A moment bootstrap for the Hubbard model on the tetrahelix at n = 1

Spin-½ electrons move on an infinite one-dimensional lattice. The bonds are of three types:
  α (first neighbours): j–(j+1)
  β (second neighbours): j–(j+2)
  γ (third neighbours): j–(j+3)
Each site has six bonds.

  H = −Σ_bonds t T_ij + Σ_sites U d_i,

with T_ij = Σ_σ (c†_iσ c_jσ + h.c.), n_i = n_i↑ + n_i↓ and d_i = n_i↑ n_i↓. Here t = 1 and U = 6. There is n = 1 electron per site, and e is the ground-state energy per site. Which families of operators raise the lower bound on e most?

Bounds on e are rounded outwards (lower ones down, upper ones up). Gaps and percentages come from the rounded bounds.

For any operators O_a, the matrix ⟨O_a† O_b⟩ is positive semidefinite. The expectation values (moments) of a ground state averaged over the symmetries of H obey this. So the least energy of all symmetric moments that do, and that have the given density, is a lower bound, which a sum of squares certifies. The equation of motion
  [c_3↑, H] = −[c_0↑ + c_1↑ + c_2↑ + c_4↑ + c_5↑ + c_6↑] + 6 n_3↓ c_3↑
suggests which O to try.

Positive density matrices on single bonds, kept throughout, give e ≥ −4.6847. At that optimum the amplitudes g = ⟨c†_i↑ c_j↑⟩ around a site have Σg² = 6 × 0.4851² ≈ 1.412, above Pauli's limit ⟨n↑⟩(1 − ⟨n↑⟩) = 0.500 × 0.500 ≈ 0.250. Operators are taken from windows: those of radius 0 to 2, counted in bonds, around the sites 0 1 2 3 hold 4, 10 and 16 sites. Taking as O every c_i and c†_i in the largest window gives −1.6644. That optimum has Σg² = 2 × 0.122² + 2 × 0.140² + 2 × 0.179² ≈ 0.133. The site is empty, spin up, spin down or doubly occupied with probabilities 0.0166, 0.4834, 0.4834 and 0.0166, for which Cauchy–Schwarz allows 0.4834(√0.0166 + √0.0166)² ≈ 0.032, so no state has these moments. Adding b_iσ = (2n_i,−σ − 1)c_iσ gives −1.0276. With windows of radius 0, 1 and 2 this bound is −1.6389, −1.0571 and −1.0276.

Upper bounds come from trial states. Uncorrelated sites, filled at random so as to minimize just the on-site terms, have energy 0. A Hartree–Fock state in a doubled cell (local spins up to 0.42, hardly any net spin) gives e ≤ −0.5710. Matrix-product states of bond dimension 16, 40 and 100 give e ≤ −0.6052, −0.6406 and −0.6649. A gap is the distance from a lower bound to −0.6649, relative to the energy 0.6649 gained over the uncorrelated sites.

Each round now tries every remaining family and keeps the best. One-site operators fill the window of radius 1, and the others that of radius 0, which has 6 bonds. Here a pair i, j is a bond; a triple i, j, k is any three connected sites; ñ_i = n_i − 1; S is the spin. Adjoints and all spin components are included. The 4-site ρ is the density matrix of the sites 0 1 2 3. A ground state also has ⟨[H, O]⟩ = 0, which is tried for number-conserving O of low degree whose equation needs no new moments. Each entry is the rise of the rounded lower bound, in percent of the distance 0.3627 from −1.0276 to the upper bound, and 0 stands for anything under 0.05.
family | new moments at first | round 1 | round 2 | round 3 | round 4 | round 5 | round 6
{n_i, n_i², S_i, c†_i c_j} | 77 | 0.4 | 0.6 | 0.1 | 0 | 0 | 0
{c_i c_i, c_i c_j} | 36 | 0 | 0 | 0 | 0 | 0 | 0
ñ_i c_j | 95 | 2.6 | 2.3 | 0.6 | 0.7 | kept | kept
S_i c_j | 102 | 25.6 | kept | kept | kept | kept | kept
c†_i c_j c_j | 107 | 1.6 | 1.2 | 0.6 | 0.5 | 0.6 | kept
S_i S_j | 8 | 0.1 | 0 | 0 | 0 | 0 | 0
ñ_i ñ_j | 6 | 0 | 0 | 0 | 0 | 0 | 0
S_i b_j | 102 | 11.9 | 7.2 | kept | kept | kept | kept
c†_i c_j c_k | 298 | 1.4 | 1.4 | 0.6 | 0.2 | 0.4 | 0.6
ñ_i ñ_j c_k | 190 | 0 | 0 | 0 | 0.1 | 0 | 0.1
c_i c_j c_k | 35 | 0.2 | 0 | 0 | 0 | 0 | 0
4-site ρ | 446 | 4.9 | 2.2 | 1.1 | kept | kept | kept
⟨[H, O]⟩ = 0 | 0 | no equations | no equations | no equations | no equations | no equations | 0.6
Once c†_i c_j c_j is in, the gain from ⟨[H, O]⟩ = 0 grows from 0% to 0.6%.

In the ladder each row adds to those above it. The last columns are some uncertified means at one optimum. Sums and limits use their unrounded values.
added | moments | largest matrix | seconds for this solve alone | lower bound | gap | d_i | T_ij on α | T_ij on β | T_ij on γ | S_i·S_j on β | Σg² | its Cauchy–Schwarz limit
bonds only | 26 | 4 | <0.1 | −4.6847 | 605% | 0.189 | 1.940 | 1.940 | 1.940 | −0.466 | 1.412 | 0.235
c_i | 38 | 16 | <0.1 | −1.6644 | 150% | 0.017 | 0.486 | 0.562 | 0.716 | −0.653 | 0.133 | 0.032
b_i | 62 | 32 | <0.1 | −1.0276 | 55% | 0.070 | 0.402 | 0.438 | 0.608 | −0.407 | 0.090 | 0.120
S_i c_j | 164 | 44 | 0.1 | −0.9347 | 41% | 0.085 | 0.342 | 0.410 | 0.691 | −0.077 | 0.095 | 0.141
S_i b_j | 272 | 56 | 0.2 | −0.9085 | 37% | 0.090 | 0.337 | 0.406 | 0.705 | −0.085 | 0.097 | 0.148
4-site ρ | 642 | 56 | 1 | −0.9045 | 36% | 0.091 | 0.336 | 0.407 | 0.706 | −0.088 | 0.097 | 0.148
ñ_i c_j | 712 | 68 | 1 | −0.9021 | 36% | 0.091 | 0.334 | 0.405 | 0.707 | −0.084 | 0.097 | 0.148
c†_i c_j c_j | 782 | 80 | 1 | −0.9000 | 35% | 0.090 | 0.333 | 0.403 | 0.707 | −0.082 | 0.097 | 0.148
c†_i c_j c_k | 992 | 104 | 2 | −0.8978 | 35% | 0.090 | 0.332 | 0.400 | 0.709 | −0.079 | 0.097 | 0.148
all the others at once | 1181 | 116 | 4 | −0.8948 | 35% | 0.088 | 0.332 | 0.397 | 0.694 | −0.081 | 0.094 | 0.145
A spin with six neighbours has Σ_j S_i·S_j ≥ −2. In the row 'b_i', a site holds a spin with probability 0.860, which allows −1.720, yet the sum is −2.788. The later rows respect this to 0.01.

From the bound −0.8978 after round 6, leaving out c_i costs 0.3813; b_i costs 0.2645; S_i c_j costs 0.0493; S_i b_j costs 0.0174; ñ_i c_j costs 0.0032; c†_i c_j c_j costs 0.0030; 4-site ρ costs 0.0029; c†_i c_j c_k costs 0.0022.

The gap 0.2299 of the best bound splits among the terms of H by the difference of their uncertified means:
term | coefficient per site | mean in the bound | in the best trial state | part of the gap
d_i | 6 | 0.0881 | 0.0884 | 0.002
T_ij on α bonds | −1 | 0.332 | 0.258 | 0.074
T_ij on β bonds | −1 | 0.397 | 0.371 | 0.026
T_ij on γ bonds | −1 | 0.694 | 0.566 | 0.128

Result: −0.8948 ≤ e ≤ −0.6649, a gap of 35%. The best mean-field energy found, −0.5710, is too high by 0.0939 to 0.3238.